Is there a bond in the 3dδ state of BeHe⁵⁺?

An electron in ℝ³ has H = −½Δ − 4/r_A − 2/r_B in atomic units, with A and B fixed R apart. In ξ = (r_A+r_B)/R and η = (r_B−r_A)/R, the level that becomes 3d in the united atom, 3dδ, has axial angular momentum m = 2, no node in ξ and no node in η. With its energy E(R), does W = E + 8/R have a well, or dip under its limit at infinite R?

Bounds are rounded outwards (lower ones down, upper ones up), with R²E rounded down and distances after "good to" up. The percentage and the limit on t come from the printed numbers, and are rounded down.

At large R, 3dδ becomes A's n = 3 parabolic state with n₁ = 0, n₂ = 0, at −8/9. There W ≈ −8/9 + 6/R + 9/(2R³) (uncertified), which repels at long range through the charges 2 and 3 of the fragments.

With E = −2p²/R², 2r_Ar_B(H−E) is the sum of X = −∂(ξ²−1)∂ + 4/(ξ²−1) + p²(ξ²−1) − 6Rξ on ξ > 1 and Y = −∂(1−η²)∂ + 4/(1−η²) + p²(1−η²) − 2Rη on |η| < 1. X's lowest eigenvalue α and Y's lowest β grow with p and cancel at the level, so 3dδ lies above a trial energy exactly when α + β > 0 there. On Laguerre and Legendre series, X and Y are diagonal plus a sum of squares. Dropping the squares beyond a cut gives exact floors under α and β, and zeroing the coefficients beyond it gives ceilings. At R = 60, cuts at N Laguerre and L Legendre terms give:
N | L | W ≥ | W ≤ | above −8/9?
2 | 12 | −1.681 | −0.682 | undecided
2 | 14 | −1.289 | −0.738 | undecided
2 | 16 | −0.978 | −0.769 | undecided
2 | 18 | −0.831 | −0.782 | yes
2 | 20 | −0.797 | −0.787 | yes
2 | 23 | −0.790 | −0.788 | yes

By the virial theorem the product RE falls as R grows, with slope −⟨−½Δ⟩. So a floor under E at R keeps W ≥ −8/9 inwards as far as (RE + 8)/(−8/9). From R = 60:
E(60) ≥ −0.923, so RW ≥ 60×(−0.923) + 8 = −47.38, good to 53.4.
E(53.4) ≥ −0.927, so RW ≥ 53.4×(−0.927) + 8 = −41.5018, good to 46.7.
E(46.7) ≥ −0.932, so RW ≥ 46.7×(−0.932) + 8 = −35.5244, good to 40.
E(40) ≥ −0.939, so RW ≥ 40×(−0.939) + 8 = −29.56, good to 33.3.
E(33.3) ≥ −0.949, so RW ≥ 33.3×(−0.949) + 8 = −23.6017, good to 26.6.
E(26.6) ≥ −0.964, so RW ≥ 26.6×(−0.964) + 8 = −17.6424, good to 19.9.
E(19.9) ≥ −0.989, so RW ≥ 19.9×(−0.989) + 8 = −11.6811, good to 13.2.
E(13.2) ≥ −1.04, so RW ≥ 13.2×(−1.04) + 8 = −5.728, good to 6.5.
E(6.5) ≥ −1.19, so RW ≥ 6.5×(−1.19) + 8 = 0.265, which isn't negative.
These 9 steps (50 ms) prove W ≥ −8/9 for all R ≤ 60. They exclude neither a well above −8/9 nor one beyond 60. The 6/R alone would allow steps of 6/(8/9) ≈ 6.75; the first is 6.6, and the shortest but the last 6.6.

As the lowest level of its symmetry, 3dδ also has a concave R²E, since in lengths scaled by R it is the minimum of expectation values that are linear in R. So its chords are floors, and 4 of them (with coefficients shown rounded) do the same work:
0 to 5: R²E from 0 to −31.69, so W ≥ 1.662/R ≥ 0.3324
5 to 10: R²E from −31.69 to −108.55, so W ≥ 45.17/R² − 7.372/R ≥ −0.2855
10 to 30: R²E from −108.55 to −859.87, so W ≥ 267.11/R² − 29.566/R ≥ −0.8182
30 to 60: R²E from −859.87 to −3319.93, so W ≥ 1600.19/R² − 74.002/R ≥ −0.8556

At R = 60, E ≤ −0.9222 lies at least 0.0333 under −8/9, which is at least 24.9% of the repulsion 8/60. Multiplying both charges by t and dividing R by t multiplies E by t² and the repulsion by t³, so 3dδ would dip under its limit for t < 0.249.